Ground state of 8 logarithmic charges on the interval (0, 1) beside 2 fixed charges

8 classical unit charges move on the interval (0, 1), with the pair energy −ln|x − x′|. Each also has the energy U(x) = −ln|x| − ln|x − 1|, from a charge 1 fixed at 0 and a charge 1 fixed at 1. Find the lowest energy E₀, and how close small clusters come to it from below.

Bounds are rounded outwards (lower ones down, upper ones up). Gaps come from the printed bounds.

With the order fixed, every term is convex, so the energy lies above its tangent plane and a stationary point is that sector's minimum. Following Stieltjes, let y = Π(x − x_i). The force on x_i from the other mobile charges is y″/(2y′), and must equal U′ = −1/x − 1/(x − 1). So (x² − x)y″ + (4x − 2)y′ vanishes at all 8 zeros of y, and is a multiple of y. The leading power fixes the factor as 88.

The operator acts as x ↦ 4x − 2, x² ↦ 10x² − 6x, x³ ↦ 18x³ − 12x², x⁴ ↦ 28x⁴ − 20x³, x⁵ ↦ 40x⁵ − 30x⁴, x⁶ ↦ 54x⁶ − 42x⁵, x⁷ ↦ 70x⁷ − 56x⁶, x⁸ ↦ 88x⁸ − 72x⁷. Matching powers from the top, each coefficient is the one before times −4, −28/17, −7/8, −1/2, −2/7, −2/13, −1/14, −1/44, so y is proportional to the shifted Jacobi polynomial 4862x⁸ − 19448x⁷ + 32032x⁶ − 28028x⁵ + 14014x⁴ − 4004x³ + 616x² − 44x + 1, with zeros at 0.04, 0.131, 0.261, 0.417, 0.583, 0.739, 0.869, 0.96.

The energy needs only symmetric functions. The discriminant Π(x_i − x_j)² is 2⁴·7⁷·11⁻⁷·13⁻⁹·17⁻¹³, while |y(0)| = 2⁻¹·11⁻¹·13⁻¹·17⁻¹ and |y(1)| = 2⁻¹·11⁻¹·13⁻¹·17⁻¹. So
E₀ = −3.5 ln 7 + 5.5 ln 11 + 6.5 ln 13 + 8.5 ln 17,
which lies between 47.132222 and 47.132223.

Cluster bounds, for comparison. Averaging over all subsets of m charges, E is 56/(m(m − 1)) times the mean energy of a subset in the weaker field tU, with t = (m − 1)/7. The same equation gives a subset's minimum. The last column is the gap per pair, relative to the unit coupling.
m | t | polynomial | best positions | minimum | factor | lower bound | gap
2 | 1/7 | 11x² − 11x + 1 | 0.101, 0.899 | 0.911105 | 28 | 25.510 | 77%
3 | 2/7 | 58x³ − 87x² + 33x − 2 | 0.075, 0.5, 0.925 | 3.79462 | 28/3 | 35.416 | 42%
4 | 3/7 | 1034x⁴ − 2068x³ + 1320x² − 286x + 13 | 0.061, 0.325, 0.675, 0.939 | 8.57060 | 14/3 | 39.996 | 25%
5 | 4/7 | 442x⁵ − 1105x⁴ + 986x³ − 374x² + 55x − 2 | 0.053, 0.237, 0.5, 0.763, 0.947 | 15.27272 | 14/5 | 42.763 | 16%
6 | 5/7 | 20999x⁶ − 62997x⁵ + 72105x⁴ − 39215x³ + 10230x² − 1122x + 34 | 0.047, 0.186, 0.388, 0.612, 0.814, 0.953 | 23.92389 | 28/15 | 44.657 | 8.8%
7 | 6/7 | … | 0.043, 0.153, 0.313, 0.5, 0.687, 0.847, 0.957 | 34.53991 | 4/3 | 46.053 | 3.9%